From DQG towards DQG+T1+T2, one inequality at a time: quintet OsS, (10e, 7o)

The bond length is set to 2.11 Å. H is the Coulomb Hamiltonian of 10 electrons in the 7 natural orbitals of a ⁵A₁ CASSCF/def2-TZVP (core potential on Os) solution, with 11 inner orbitals (7 a₁, 2 b₁, 2 b₂) kept full. This finite model is defined by its integrals in double precision, and its lower bounds say nothing about the continuum.

Orbitals (C2v labels; main atomic weights):
1 (a₁): σ on Os; Os 5d 67%, Os 6s 31%
2 (b₁), 3 (b₂): π; S 3p 57%, Os 5d 42%
4 (b₁), 5 (b₂): π*; Os 5d 57%, S 3p 41%
6 (a₁), 7 (a₂): Os 5dδ

The determinant Φ with occupations |2221111⟩ and unpaired spins up lies at −487.3617 hartree. E is H's lowest quintet eigenvalue, in millihartree (mEh) from there, and −E will be called the correlation energy. Starting from the DQG lower bound, how much does each short violated inequality of type T1 or T2 buy?

Energy bounds are rounded outwards (lower ones down, upper ones up). The gaps and percentages that follow come from the printed numbers, and are rounded up where marked ≤.

⟨H⟩ is linear in the one- and two-electron density matrices (the moments), so its minimum under conditions that every state obeys is a lower bound, here certified in interval arithmetic. The minimizing moments are called the optimum. With annihilators a, occupations n = a†a and their total N, ⟨B†B⟩ ≥ 0 for any linear combination B of monomials aa (D), a†a† (Q) or a†a (G). For aaa (T1) or a†aa (T2), the three-electron terms cancel in ⟨B†B + BB†⟩ ≥ 0. With S_z = S = 2, the sum rules are ⟨X(N↑ − 7)⟩ = ⟨X(N↓ − 3)⟩ = ⟨XS₊⟩ = 0 for X = 1 or a†a.

Full CI (11 ⁵A₁ functions) gives a state Ψ with the leading weights |2221111⟩ 0.9375, |2112211⟩ 0.0519, |1122121⟩ 0.0026, |1211221⟩ 0.0026, |1212112⟩ 0.0026, |1121212⟩ 0.0026 and occupations 1.990, 1.943, 1.943, 1.057, 1.057, 1.005, 1.005. Ψ proves E ≤ −21.8491 and is numerically exact, so a lower bound's gap to that is its own slack. DQG gives E ≥ −22.171, a gap of 1.5% of the correlation energy, and DQG+T1+T2 gives E ≥ −21.8492 (≤ 0.00046%, in 2.4 s). Each step below finds a few monomials that expose a violation in the last optimum, imposes the condition on all their combinations (a small block of its matrix), and minimizes again. Progress is given as a share of the way from DQG to DQG+T1+T2. Moments are uncertified, and those of the DQG optimum include the occupations 1.981, 1.941, 1.941, 1.059, 1.059, 1.010, 1.010.

Step 1. The optimum violates T1 on orbitals 1 [σ on Os], 2 [π], 4 [π*] and 6 [Os 5dδ]. Take B₁ = a₄↓a₂↓a₁↓ and B₂ = a₆↓a₄↓a₂↓ (braces are anticommutators).
rounded mean of | Ψ | DQG
{B₁†, B₁} = n₁↓n₂↓n₄↓ + (1−n₁↓)(1−n₂↓)(1−n₄↓) = 1 − n₁↓ − n₂↓ − n₄↓ + n₁↓n₂↓ + n₁↓n₄↓ + n₂↓n₄↓ | 0.0026 | 0.0026
{B₂†, B₂} = n₂↓n₄↓n₆↓ + (1−n₂↓)(1−n₄↓)(1−n₆↓) | 0.0026 | 0.0024
{B₁†, B₂} = [n₂↓n₄↓ − (1−n₂↓)(1−n₄↓)]a†₁↓a₆↓ = −(1 − n₂↓ − n₄↓)a†₁↓a₆↓ | 0.0000 | −0.0039
In the last column the cross term's size exceeds the Cauchy–Schwarz limit √(0.0026×0.0024) = 0.0025. For B = B₁ + B₂, ⟨B†B + BB†⟩ = 0.0026 + 0.0024 − 2×0.0039 = −0.0028, against 0.0052 in Ψ. Then E ≥ −22.166, up by 0.005, and 1.6% of the way.

Step 2. The optimum violates T1 on orbitals 1 [σ on Os], 2, 3 [π], 4 [π*] and 7 [Os 5dδ]. Take B₁ = a₃↓a₂↓a₁↓ and B₂ = a₇↓a₄↓a₂↓.
rounded mean of | Ψ | after step 1
{B₁†, B₁} = n₁↓n₂↓n₃↓ + (1−n₁↓)(1−n₂↓)(1−n₃↓) = 1 − n₁↓ − n₂↓ − n₃↓ + n₁↓n₂↓ + n₁↓n₃↓ + n₂↓n₃↓ | 0.9375 | 0.9347
{B₂†, B₂} = n₂↓n₄↓n₇↓ + (1−n₂↓)(1−n₄↓)(1−n₇↓) | 0.0026 | 0.0014
{B₁†, B₂} = −[n₂↓ + (1−n₂↓)]a†₁↓a†₃↓a₇↓a₄↓ = −a†₁↓a†₃↓a₇↓a₄↓ | 0.0495 | 0.0534
For B = B₁ − 12B₂, the last column gives ⟨B†B + BB†⟩ = 0.9347 + 144×0.0014 − 24×0.0534 = −0.1453, against 0.1239 in Ψ. Then E ≥ −22.160, up by 0.006, and 3.4% of the way.

Step 3. The optimum violates T1 on orbitals 1 [σ on Os], 2, 3 [π], 5 [π*] and 7 [Os 5dδ]. Take B₁ = a₃↓a₂↓a₁↓ and B₂ = a₇↓a₅↓a₃↓.
rounded mean of | Ψ | after step 2
{B₁†, B₁} = n₁↓n₂↓n₃↓ + (1−n₁↓)(1−n₂↓)(1−n₃↓) = 1 − n₁↓ − n₂↓ − n₃↓ + n₁↓n₂↓ + n₁↓n₃↓ + n₂↓n₃↓ | 0.9375 | 0.9348
{B₂†, B₂} = n₃↓n₅↓n₇↓ + (1−n₃↓)(1−n₅↓)(1−n₇↓) | 0.0026 | 0.0019
{B₁†, B₂} = [n₃↓ + (1−n₃↓)]a†₁↓a†₂↓a₇↓a₅↓ = a†₁↓a†₂↓a₇↓a₅↓ | −0.0495 | −0.0568
For B = B₁ + 12B₂, the last column gives ⟨B†B + BB†⟩ = 0.9348 + 144×0.0019 − 24×0.0568 = −0.1548, against 0.1239 in Ψ. Then E ≥ −22.086, up by 0.074, and 26% of the way.

Step 4. The optimum violates T1 on orbitals 1 [σ on Os], 3 [π], 4, 5 [π*] and 6, 7 [Os 5dδ]. Take B₁ = a₇↓a₅↓a₄↓, B₂ = a₅↓a₃↓a₁↓ and B₃ = a₆↓a₅↓a₃↓.
rounded mean of | Ψ | after step 3
{B₁†, B₁} = n₄↓n₅↓n₇↓ + (1−n₄↓)(1−n₅↓)(1−n₇↓) = 1 − n₄↓ − n₅↓ − n₇↓ + n₄↓n₅↓ + n₄↓n₇↓ + n₅↓n₇↓ | 0.9375 | 0.9357
{B₂†, B₂} = n₁↓n₃↓n₅↓ + (1−n₁↓)(1−n₃↓)(1−n₅↓) | 0.0026 | 0.0023
{B₃†, B₃} = n₃↓n₅↓n₆↓ + (1−n₃↓)(1−n₅↓)(1−n₆↓) | 0.0026 | 0.0022
{B₁†, B₂} = −[n₅↓ + (1−n₅↓)]a†₄↓a†₇↓a₃↓a₁↓ = −a†₄↓a†₇↓a₃↓a₁↓ | 0.0495 | 0.0501
{B₁†, B₃} = [n₅↓ + (1−n₅↓)]a†₄↓a†₇↓a₆↓a₃↓ = a†₄↓a†₇↓a₆↓a₃↓ | 0.0000 | 0.0008
{B₂†, B₃} = [n₃↓n₅↓ − (1−n₃↓)(1−n₅↓)]a†₁↓a₆↓ = −(1 − n₃↓ − n₅↓)a†₁↓a₆↓ | 0.0000 | 0.0025
For B = B₁ − 12B₂ + 7B₃, the last column gives ⟨B†B + BB†⟩ = 0.9357 + 144×0.0023 + 49×0.0022 − 24×0.0501 + 14×0.0008 − 168×0.0025 = −0.2365, against 0.2513 in Ψ. Then E ≥ −22.067, up by 0.019, and 32% of the way.

Step 5. The optimum violates T1 on orbitals 1 [σ on Os], 2 [π], 4, 5 [π*] and 7 [Os 5dδ]. Take B₁ = a₇↓a₅↓a₄↓ and B₂ = a₄↓a₂↓a₁↓.
rounded mean of | Ψ | after step 4
{B₁†, B₁} = n₄↓n₅↓n₇↓ + (1−n₄↓)(1−n₅↓)(1−n₇↓) = 1 − n₄↓ − n₅↓ − n₇↓ + n₄↓n₅↓ + n₄↓n₇↓ + n₅↓n₇↓ | 0.9375 | 0.9359
{B₂†, B₂} = n₁↓n₂↓n₄↓ + (1−n₁↓)(1−n₂↓)(1−n₄↓) | 0.0026 | 0.0014
{B₁†, B₂} = [n₄↓ + (1−n₄↓)]a†₅↓a†₇↓a₂↓a₁↓ = a†₅↓a†₇↓a₂↓a₁↓ | −0.0495 | −0.0492
For B = B₁ + 14B₂, the last column gives ⟨B†B + BB†⟩ = 0.9359 + 196×0.0014 − 28×0.0492 = −0.1673, against 0.0611 in Ψ. Then E ≥ −22.045, up by 0.022, and 39% of the way.

Step 6. The optimum violates T1 on orbitals 1 [σ on Os], 2 [π], 4, 5 [π*] and 6, 7 [Os 5dδ]. Take B₁ = a₅↓a₂↓a₁↓, B₂ = a₆↓a₅↓a₂↓ and B₃ = a₇↓a₄↓a₂↓.
rounded mean of | Ψ | after step 5
{B₁†, B₁} = n₁↓n₂↓n₅↓ + (1−n₁↓)(1−n₂↓)(1−n₅↓) = 1 − n₁↓ − n₂↓ − n₅↓ + n₁↓n₂↓ + n₁↓n₅↓ + n₂↓n₅↓ | 0.0026 | 0.0030
{B₂†, B₂} = n₂↓n₅↓n₆↓ + (1−n₂↓)(1−n₅↓)(1−n₆↓) | 0.0026 | 0.0029
{B₃†, B₃} = n₂↓n₄↓n₇↓ + (1−n₂↓)(1−n₄↓)(1−n₇↓) | 0.0026 | 0.0025
{B₁†, B₂} = [n₂↓n₅↓ − (1−n₂↓)(1−n₅↓)]a†₁↓a₆↓ = −(1 − n₂↓ − n₅↓)a†₁↓a₆↓ | 0.0000 | −0.0013
{B₁†, B₃} = −[n₂↓ + (1−n₂↓)]a†₁↓a†₅↓a₇↓a₄↓ = −a†₁↓a†₅↓a₇↓a₄↓ | 0.0000 | 0.0019
{B₂†, B₃} = [n₂↓ + (1−n₂↓)]a†₅↓a†₆↓a₇↓a₄↓ = a†₅↓a†₆↓a₇↓a₄↓ | 0.0026 | 0.0030
For B = B₁ + B₂ − B₃, the last column gives ⟨B†B + BB†⟩ = 0.0030 + 0.0029 + 0.0025 − 2×0.0013 − 2×0.0019 − 2×0.0030 = −0.0040, against 0.0026 in Ψ. Then E ≥ −22.037, up by 0.008, and 42% of the way.

Step 7. The optimum violates T1 on orbitals 1 [σ on Os], 2, 3 [π], 4 [π*] and 6 [Os 5dδ]. Take B₁ = a₃↓a₂↓a₁↓ and B₂ = a₆↓a₄↓a₃↓.
rounded mean of | Ψ | after step 6
{B₁†, B₁} = n₁↓n₂↓n₃↓ + (1−n₁↓)(1−n₂↓)(1−n₃↓) = 1 − n₁↓ − n₂↓ − n₃↓ + n₁↓n₂↓ + n₁↓n₃↓ + n₂↓n₃↓ | 0.9375 | 0.9356
{B₂†, B₂} = n₃↓n₄↓n₆↓ + (1−n₃↓)(1−n₄↓)(1−n₆↓) | 0.0026 | 0.0024
{B₁†, B₂} = [n₃↓ + (1−n₃↓)]a†₁↓a†₂↓a₆↓a₄↓ = a†₁↓a†₂↓a₆↓a₄↓ | 0.0495 | 0.0583
For B = B₁ − 12B₂, the last column gives ⟨B†B + BB†⟩ = 0.9356 + 144×0.0024 − 24×0.0583 = −0.1180, against 0.1239 in Ψ. Then E ≥ −22.012, up by 0.025, and 49% of the way.

Step 8. The optimum violates T2 on orbitals 1 [σ on Os], 2, 3 [π], 5 [π*] and 6 [Os 5dδ]. Take B₁ = a†₆↓a₃↓a₂↓ and B₂ = a†₁↓a₅↓a₂↓.
rounded mean of | Ψ | after step 7
{B₁†, B₁} = n₂↓n₃↓(1−n₆↓) + (1−n₂↓)(1−n₃↓)n₆↓ = n₆↓ + n₂↓n₃↓ − n₂↓n₆↓ − n₃↓n₆↓ | 0.9377 | 0.9368
{B₂†, B₂} = (1−n₁↓)n₂↓n₅↓ + n₁↓(1−n₂↓)(1−n₅↓) | 0.0027 | 0.0009
{B₁†, B₂} = [n₂↓ + (1−n₂↓)]a†₁↓a†₃↓a₆↓a₅↓ = a†₁↓a†₃↓a₆↓a₅↓ | −0.0495 | −0.0557
In the last column the cross term's size exceeds the Cauchy–Schwarz limit √(0.9368×0.0009) = 0.0290. For B = B₁ + 11B₂, ⟨B†B + BB†⟩ = 0.9368 + 121×0.0009 − 22×0.0557 = −0.1797, against 0.1754 in Ψ. Then E ≥ −21.995, up by 0.017, and 55% of the way.

Some later steps, taken in the same way:
step | type | the block's lowest eigenvalue | E ≥ | of the way | gap over −E
10 | T2 | −0.0014 | −21.945 | 70% | 0.44%
15 | T2 | −0.00055 | −21.900 | 84% | 0.23%
20 | T1 | −0.00022 | −21.883 | 89% | 0.16%
30 | T1 | −0.00012 | −21.865 | 95% | 0.073%
40 | T1 | −0.000040 | −21.860 | 97% | 0.050%

At step 10, withdrawing the block of step 1, 2, 3, 4, 5, 6, 7 or 8 would cost under 0.001, under 0.001, under 0.001, 0.078, 0.037, 0.043, 0.083 or 0.047 mEh. After step 40, the whole matrices still have an eigenvalue of −0.00006 in T1 and −0.00013 in T2.